Three protons and four neutrons in the 0g9/2 shell with J = 0 and J = 1 pairing: bounds on the lowest I = 1/2, T = 1/2 level

Three protons and four neutrons occupy one j = 9/2 orbit, a finite basis of 20 states, as in the simplest model of ⁸⁷Tc on a ⁸⁰Zr core. In MeV,
H = −n₀ − n₁,
where n_J counts the pairs of angular momentum J = 0, …, 9 (isospin 1 for even J, 0 for odd). Bound E, the lowest of the 15 levels with total spin I = 1/2 and isospin T = 1/2.

Bounds are rounded outwards (lower ones down, upper ones up). Gaps and percentages come from the printed numbers.

⟨H⟩ depends only on the mean n_J ≥ 0, so minimizing it under any conditions that every state obeys bounds E from below. There are 7·6/2 = 21 pairs, so E ≥ 21·(−1) = −21. Written as a sum over pairs, T² fixes Y = n₀ + n₂ + n₄ + n₆ + n₈ at T(T + 1)/2 + 3·7·5/8 = 27/2. Likewise I² fixes X = 2 n₁ + 6 n₂ + 12 n₃ + 20 n₄ + 30 n₅ + 42 n₆ + 56 n₇ + 72 n₈ + 90 n₉ at I(I + 1) + 7·5·j(j + 1) = 3/4 + 3465/4 = 867. These sum rules give −10.84, at n₀ = 65/6, n₈ = 8/3 and n₉ = 15/2.

The square of the rank-k multipole operator (k = 2, …, 9) can't be negative. Recoupled into pairs, it is G_k = 7 + 2 Σ R_k(J) n_J ≥ 0, with R_k(J) = −10(−1)^J{9/2 9/2 J; 9/2 9/2 k} (a 6j symbol). The isovector one (k ≥ 1) is G′_k = 21 + 2 (Σ_(J even) − 3 Σ_(J odd)) R_k(J) n_J ≥ 0. The SO(5) quasi-spin Casimir gives n₀ = [(7 − v)(19 − v)/4 + t(t + 1) − 3/4]/10 at seniority v and reduced isospin t. State counting allows (v, t) = (3, 1/2), (5, 3/2), (5, 1/2) and (7, 1/2), with n₀ = 8/5, 1, 7/10 and 0, so n₀ ≤ 8/5.

Of these 18 inequalities the minimum violates ten. Each step imposes the violated one that raises the bound most. Only the closest runners-up are named, and bounds come from the unrounded minima.
1. G₅ = 7 − (858 n₀ + 338 n₁ − 247 n₂ − 387 n₃ − 17 n₄ + 339 n₅ + 104 n₆ − 376 n₇ + 204 n₈ − 36 n₉)/429 is −15.3 there. Imposing G₅ ≥ 0 gives E ≥ −6.15, at n₁ ≈ 6.15, n₂ ≈ 2.93, n₇ ≈ 1.35 and n₈ ≈ 10.57. In its place, G₃ (which was −13) would give −7.45, n₀ ≤ 8/5 would give −9.10 and G₇ (which was −15) would give −9.60.
2. G₃ = 7 − (6006 n₀ + 4550 n₁ + 2093 n₂ − 555 n₃ − 2429 n₄ − 2709 n₅ − 1120 n₆ + 1568 n₇ + 2940 n₈ − 1764 n₉)/3003 is −15.4 there. Imposing G₃ ≥ 0 gives E ≥ −5.04, at n₁ = 151/30, n₆ ≈ 10.04, n₇ ≈ 1.06, n₈ = 3.464 and n₉ ≈ 1.41. In its place, G′₉ (which was −12) would give −5.94, G′₄ (which was −12) would give −6.00 and G′₂ (which was −7.5) would give −6.11.
3. G′₂ = 21 + (66 n₀ − 174 n₁ + 43 n₂ − 69 n₃ + n₄ + 57 n₅ − 32 n₆ + 96 n₇ − 12 n₈ − 108 n₉)/33 is −18.1 there. Imposing G′₂ ≥ 0 gives E ≥ −4.93, at n₀ = 149/80, n₁ ≈ 3.06, n₆ ≈ 9.63, n₇ ≈ 2.59, n₈ ≈ 2.01 and n₉ ≈ 1.85. In its place, G′₉ (which was −3.9) would give −4.96.
4. Imposing n₀ ≤ 8/5 gives E ≥ −4.78, at n₀ = 8/5, n₁ ≈ 3.18, n₅ ≈ 0.242, n₆ ≈ 9.50, n₇ ≈ 2.52, n₈ ≈ 2.40 and n₉ ≈ 1.56. In its place, G₇ (which was −1.0) would give no gain.
5. G₇ = 7 − (43758 n₀ − 5746 n₁ − 21216 n₂ + 11424 n₃ + 11288 n₄ − 19176 n₅ + 12597 n₆ − 4603 n₇ + 927 n₈ − 81 n₉)/21879 is −0.19 there. Imposing G₇ ≥ 0 gains nothing, but moves the minimum to n₀ = 8/5, n₁ ≈ 3.18, n₄ ≈ 0.674, n₅ ≈ 0.242, n₆ ≈ 8.49, n₇ ≈ 2.38, n₈ ≈ 2.73 and n₉ ≈ 1.70.
Now all 18 hold. The linear program's multipliers give a certificate, in which no term after the first is negative in this sector. Using Σ n_J = 21,
H = −1051/220 + (1/4) n₂ + (13/28) n₃ + (13/80) G₃ + (1/16) G′₂ + (6/11) (8/5 − n₀) + (2/11) (Y − 27/2) + (1/165) (X − 867) ≥ −1051/220.
Leaving out one group at a time, the linear program falls to −5.19 without the odd-rank G_k, to −5.04 without the G′_k and to −4.93 without seniority, and can spare the even-rank G_k.

Trial states in this sector bound E from above. One of greatest G₂, with n_J ≈ 0.71, 0.73, 3.09, 1.77, 3.04, 0.82, 2.60, 1.10, 4.06, 3.08, gives E ≤ −1.44. The best I = 1/2, T = 1/2 vector in 1,519 determinants (0.3 s), with n_J ≈ 1.19, 1.04, 1.60, 0.54, 3.08, 2.00, 4.10, 1.54, 3.53, 2.39, gives E ≤ −2.22. The best vector's excess of 2.56 MeV over −4.78 comes from the certificate's terms (multiplier times value in the unrounded state), led by (1/16)·13.8 for G′₂ (33.7%), (13/80)·5.00 for G₃ (31.7%), (1/4)·1.60 for n₂ (15.6%), (13/28)·0.539 for n₃ (9.8%) and (6/11)·0.405 for (8/5 − n₀) (8.6%).

For O of the form a†a†a† (T1) or a†a†a (T2), the three-body terms of O†O + OO† ≥ 0 cancel, which leaves 49 matrix conditions on the n_J, of size ≤ 10. Another minimum of the linear program violates 23, above all T2 at rank 1/2 and isospin 1/2. That one implies −21 n₀ − 80 n₁ + 41 n₂ + 97 n₃ + 14 n₄ + 52 n₅ + 23 n₆ + 21 n₇ − 20 n₈ + 6 n₉ ≥ 0, where step 5 has −65, and this cut alone gives −4.56. With all 49, a minimum (uncertified) has n_J ≈ 1.60, 2.13, 1.78, 0.00, 2.42, 0.49, 4.65, 1.89, 3.05, 2.98.
conditions | E ≥ | gap | time
sum rules | −10.84 | 571% | <1 ms
linear program | −4.78 | 170% | 3 ms
+ T1 | −4.78 | 170% | 20 ms
+ T2 | −3.74 | 101% | 70 ms
Gaps to the upper bound are shares of the 1.51 MeV of binding below −0.71, the mean energy of all T = 1/2 states. So −3.74 ≤ E ≤ −2.22 MeV, with the lower bound from the T2 row, whose own certificate isn't printed.

For 7 nucleons and I = 1/2, each isospin has its own value of Y, and so its own two lower bounds and upper bound:
T | levels | linear program | + T1, T2 | E ≤
1/2 | 15 | −4.78 | −3.74 | −2.22
3/2 | 13 | −4.33 | −3.27 | −1.85
5/2 | 4 | −3.32 | −2.48 | −1.21
The best trial state has T = 1/2, but these figures don't exclude T = 3/2 or 5/2 as the lowest.